Counting the levels of He⁺ beside an antiproton under −0.08 at R = 30

An electron in ℝ³ has H = −½Δ − 2/r_A + 1/r_B in atomic units, with A and B fixed 30 apart. How many states, not counting spin, lie below E = −0.08?

Intervals for energies are rounded outwards (lower ends down, upper ends up). The percentage comes from the printed numbers.

The united atom, of charge 1, has n < 5/2 there, or 1 + 4 = 5 states. Separate atoms, each shifted by the other charge over R, have 1 + 4 + 9 + 16 = 30 on A under −17/150. The classical phase space holds 25.1. None of this is a proof.

With ξ = (r_A+r_B)/30, η = (r_B−r_A)/30 and axial angular momentum ±m, 2r_Ar_B(H + 0.08) splits into
X = −∂(ξ²−1)∂ + m²/(ξ²−1) + 36(ξ²−1) − 30ξ and Y = −∂(1−η²)∂ + m²/(1−η²) + 36(1−η²) − 90η.
Its positive prefactor keeps the number of negative directions, so each pair of eigenvalues with αᵢ + βⱼ < 0 is one level under −0.08, whose united-atom name has l = j+m and n = i+l+1. On Laguerre and Legendre series X and Y are diagonal plus squares. Dropping all squares gives αᵢ ≥ 12(2i+m+1) − m²/4 − 33.75 and βⱼ ≥ l(l+1) − 90. Keeping the squares among the first N and L coefficients raises these floors, and setting the other coefficients to zero gives ceilings. That brackets the number of levels at each m:
N | L | m=0 | m=1 | m=2 | m=3 | m≥4 | states | time
0 | 0 | 0–38 | 0–28 | 0–19 | 0–12 | 0–12 | 0–180 | 1 ms
2 | 3 | 2–28 | 2–20 | 1–11 | 0–7 | 0–3 | 8–110 | 6 ms
3 | 5 | 5–21 | 4–14 | 2–6 | 1–3 | 0–1 | 19–69 | 8 ms
4 | 7 | 8–15 | 5–9 | 3 | 1 | 0 | 26–41 | 10 ms
5 | 9 | 9–11 | 5–6 | 3 | 1 | 0 | 27–31 | 10 ms
6 | 12 | 9–10 | 6 | 3 | 1 | 0 | 29–30 | 10 ms
8 | 16 | 9 | 6 | 3 | 1 | 0 | 29 | 20 ms

Here are the eigenvalues, each certified to a unit in its last place, and the last β with which each α has a negative sum. All of them grow with m, so the first empty m ends the list.
m = 0: α = −19.6, 3.6, 30.5, 60.5, 93.3, …; β = −72.7, −39.2, −8.2, 19.9, …. −19.6 pairs up to −8.2 (1sσ to 3dσ); 3.6 pairs up to −8.2 (2sσ to 4dσ); 30.5 pairs up to −39.2 (3sσ, 4pσ); 60.5 pairs up to −72.7 (4sσ).
m = 1: α = −9.1, 16.1, 44.7, 76.2, …; β = −55.2, −22.9, 6.8, 33.4, …. −9.1 pairs up to 6.8 (2pπ to 4fπ); 16.1 pairs up to −22.9 (3pπ, 4dπ); 44.7 pairs up to −55.2 (4pπ).
m = 2: α = 1.6, 28.6, 58.8, …; β = −37.3, −6.2, 22.1, …. 1.6 pairs up to −6.2 (3dδ, 4fδ); 28.6 pairs up to −37.3 (4dδ).
m = 3: α = 12.3, 41.1, …; β = −19.1, 10.8, …. 12.3 pairs up to −19.1 (4fφ).
m = 4: α = 23.1, …; β = −0.4, …. No sum is negative.
That makes exactly 9 + 2×(6 + 3 + 1) = 29 states.

Compared with the united atom, 15 levels have sunk below −0.08. The last level in is 4fπ, in [−0.08536, −0.08535], and the first out is 4fσ, in [−0.07910, −0.07909]. Phase space was 13% too low.

At R = 15, X's last terms become 9(ξ²−1) − 15ξ, and Y's 9(1−η²) − 45η.
m = 0: α = −10.7, 0.6, 15.4, 32.9, 52.7, …; β = −34.4, −13.9, 4.5, 20.6, …. −10.7 pairs up to 4.5 (1sσ to 3dσ); 0.6 pairs up to −13.9 (2sσ, 3pσ); 15.4 pairs up to −34.4 (3sσ); 32.9 pairs up to −34.4 (4sσ).
m = 1: α = −6.11, 7.20, 23.45, 42.15, …; β = −23.48, −3.95, 13.42, …. −6.11 pairs up to −3.95 (2pπ, 3dπ); 7.20 pairs up to −23.48 (3pπ); 23.45 pairs up to −23.48 (4pπ).
m = 2: α = −1.4, 13.7, …; β = −12.1, 6.6, …. −1.4 pairs up to −12.1 (3dδ).
m = 3: α = 3.5, …; β = −0.1, …. No sum is negative.
That makes exactly 7 + 2×(4 + 1) = 17 states. From R = 30, the list loses 4fφ, 4fδ, 4fπ, 4dδ, 4dπ, 4dσ and 4pσ.

At R = 60, X's last terms become 144(ξ²−1) − 60ξ, and Y's 144(1−η²) − 180η.
m = 0: α = −37.5, 9.5, 60.5, 114.9, 172.6, …; β = −150.2, −92.0, −36.8, 14.9, 63.0, …. −37.5 pairs up to 14.9 (1sσ to 4fσ); 9.5 pairs up to −36.8 (2sσ to 4dσ); 60.5 pairs up to −92.0 (3sσ, 4pσ); 114.9 pairs up to −150.2 (4sσ).
m = 1: α = −15.0, 34.1, 86.8, 142.9, …; β = −120.3, −63.5, −10.0, 40.0, …. −15.0 pairs up to −10.0 (2pπ to 4fπ); 34.1 pairs up to −63.5 (3pπ, 4dπ); 86.8 pairs up to −120.3 (4pπ).
m = 2: α = 7.5, 58.6, 113.1, …; β = −90.1, −34.9, 16.9, …. 7.5 pairs up to −34.9 (3dδ, 4fδ); 58.6 pairs up to −90.1 (4dδ).
m = 3: α = 30.2, 83.1, …; β = −59.7, −6.1, …. 30.2 pairs up to −59.7 (4fφ).
m = 4: α = 52.8, …; β = −29.1, …. No sum is negative.
That makes exactly 10 + 2×(6 + 3 + 1) = 30 states. From R = 30, the list gains 4fσ.